Jaynes–Cummings–Hubbard model on the edge-centred honeycomb lattice at filling 2

Each site of the infinite edge-centred honeycomb lattice (A sites at the corners of hexagons and B sites on their edges) holds any number of photons a, and one two-level atom with lowering operator σ, so that n = a†a + σ†σ counts excitations. An A site (2/5 of all) has 3 neighbours, and a B site has 2 neighbours.
H = −Σ_⟨ij⟩ K_ij + Σ u_i, with K_ij = a_i†a_j + h.c. and u = −50σ†σ − 100(a†σ + σ†a).
Bound e, the lowest energy per site at mean density ⟨n⟩ = 2.

Bounds and percentage ranges are rounded outwards (lower ends down, upper ends up), and the tail's coefficients down. Gaps and other percentages come from the printed numbers.

Anderson's bound writes H as a sum of overlapping cluster Hamiltonians h, each at least its lowest level. A chemical potential handles the density: replacing u by v = u + 36n shifts e by 72. Each h conserves N = Σ n, so small N can be diagonalized (levels at or near the minimum are rounded down, to certified floors). For the tail of large N, h is bounded by a sum of one-site floors, since ±K_ij ≤ n_i + n_j, and a tangent to the lower polariton, −25 − √(625 + 10000n), gives u ≥ −43245/332 − (2000/83)n.
A bond, from A to B, has h = −K₁₂ + (1/3)v₁ + ½v₂. For N = 0…9 the lowest levels are 0, −46.051, −76.761, −80.052, −81.7952, −81.559, −80.152, −77.82, −74.755, −71.096. For whole n the floor is (739/249)n − 43.419 ≥ 2.9n − 43.419 on A and (411/83)n − 65.129 ≥ 2.9n − 65.129 on B, so h ≥ 2.9N − 108.548, which is at least −79.548 from N = 10 on. So e ≥ −72 + 1.2 × (−81.7952) ≥ −170.155.

For the star of bonds around an A site, let h be 0.9u + 34.5n at the centre, plus the mean of 1.035u + 40.8n − 2.37K over its 3 neighbours. For N = 0…11 the lowest levels are 0, −80.779, −111.404, −142.003, −172.576, −175.778, −177.123, −177.846, −177.8891, −176.621, −174.65, −172.114, and none is below −169.046 from there to N = 17. For whole n the floor is 10.443n − 117.24 ≥ 4.25n − 117.24 on the centre and 4.4967n − 44.939 ≥ 4.25n − 44.939 on each of 3 tips, so h ≥ 4.25N − 252.057, which is at least −175.557 from N = 18 on.
For the star of bonds around a B site, let h be 0.31u + 11.6n at the centre, plus the mean of (1/15)u + (43/15)n − 0.42K over its 2 neighbours. For N = 0…8 the lowest levels are 0, −28.105, −30.966, −33.802, −34.896, −35.0062, −34.983, −34.794, −34.501, and none is below −34.124 from there to N = 33. For whole n the floor is 3.7101n − 40.38 ≥ (5/12)n − 40.38 on the centre and 0.42012n − 4.3419 ≥ (5/12)n − 4.3419 on each of 2 tips, so h ≥ (5/12)N − 49.0638, which is at least −34.8972 from N = 34 on.
The stars add up to H with u replaced by u + 38.8n, so e ≥ −77.6 + 0.4 × (−177.8891) + 0.6 × (−35.0062) ≥ −169.760.

Trial states bound e from above. The best Gutzwiller product of one-site states that was found has probabilities P(0), P(1), … ≈ <0.001, 0.152, 0.679, 0.159, 0.010, <0.001, … with |⟨a⟩| = 0.96 and |⟨σ⟩| = 0.33 on A, and <0.001, 0.140, 0.742, 0.114, 0.004, <0.001, … with |⟨a⟩| = 0.87 and |⟨σ⟩| = 0.31 on B. From its unrounded amplitudes, on-site energy −167.251 and hopping −1.999 give e ≤ −169.250. Products of clusters of 2 and 1 sites, holding 1/3 of the bonds, give −169.310. Those of 3 and 2 sites, holding 1/2 of the bonds, give −169.344.

In the table, a cluster's bonds first have equal weights within a class, each with its share of its ends. Then each u, n and bond gets its own weight. The chemical potential is optimized for every entry. Sectors up to the listed N (lower for a row's smaller clusters) are certified one by one, on symmetric states, which hold the lowest level by Perron–Frobenius. An asterisk means that the tail's floor is reached, so a higher N could do better. Gaps from the reweighted bounds to −169.344 are relative to T = 2.00, the size of the hopping energy in the cluster product.
clusters | sites | N ≤ | states in the largest sector | e ≥ (equal) | e ≥ (reweighted) | gap | seconds
bonds | 2 | 18 | 72 | −170.155 | −170.155 | 41% | 0.1
pairs of adjacent bonds | 3, 3 | 24 | 1177 | −169.872 | −169.827* | 24% | 3
stars | 4, 3 | 43 | 37244 | −169.788 | −169.745* | 20% | 37

For the stars, leaving the weights of n, of u or of the bonds unoptimized gives −169.784, −169.785 or −169.751. With all weights free, also making equivalent sites agree on every P(n) up to n = 5 gives −169.744. Thus −169.744 ≤ e ≤ −169.344, and the Gutzwiller bound is too high by 4.7% to 25% of T.

With the hopping scaled by s, using reweighted pairs of adjacent bonds:
s | e ≥ | Gutzwiller e ≤
1/4 | −168.687 (limited by the tail) | −168.614
1/2 | −168.921 (limited by the tail) | −168.614
3/4 | −169.314 | −168.815
5/4 | −170.420 | −169.792
3/2 | −171.063 | −170.393
2 | −172.440 | −171.698
As e is concave in s, the true hopping energy at s = 1 is at least (−172.44 + 169.344)/1 = −3.096 and at most (−169.344 + 168.687)/0.75 = −0.876.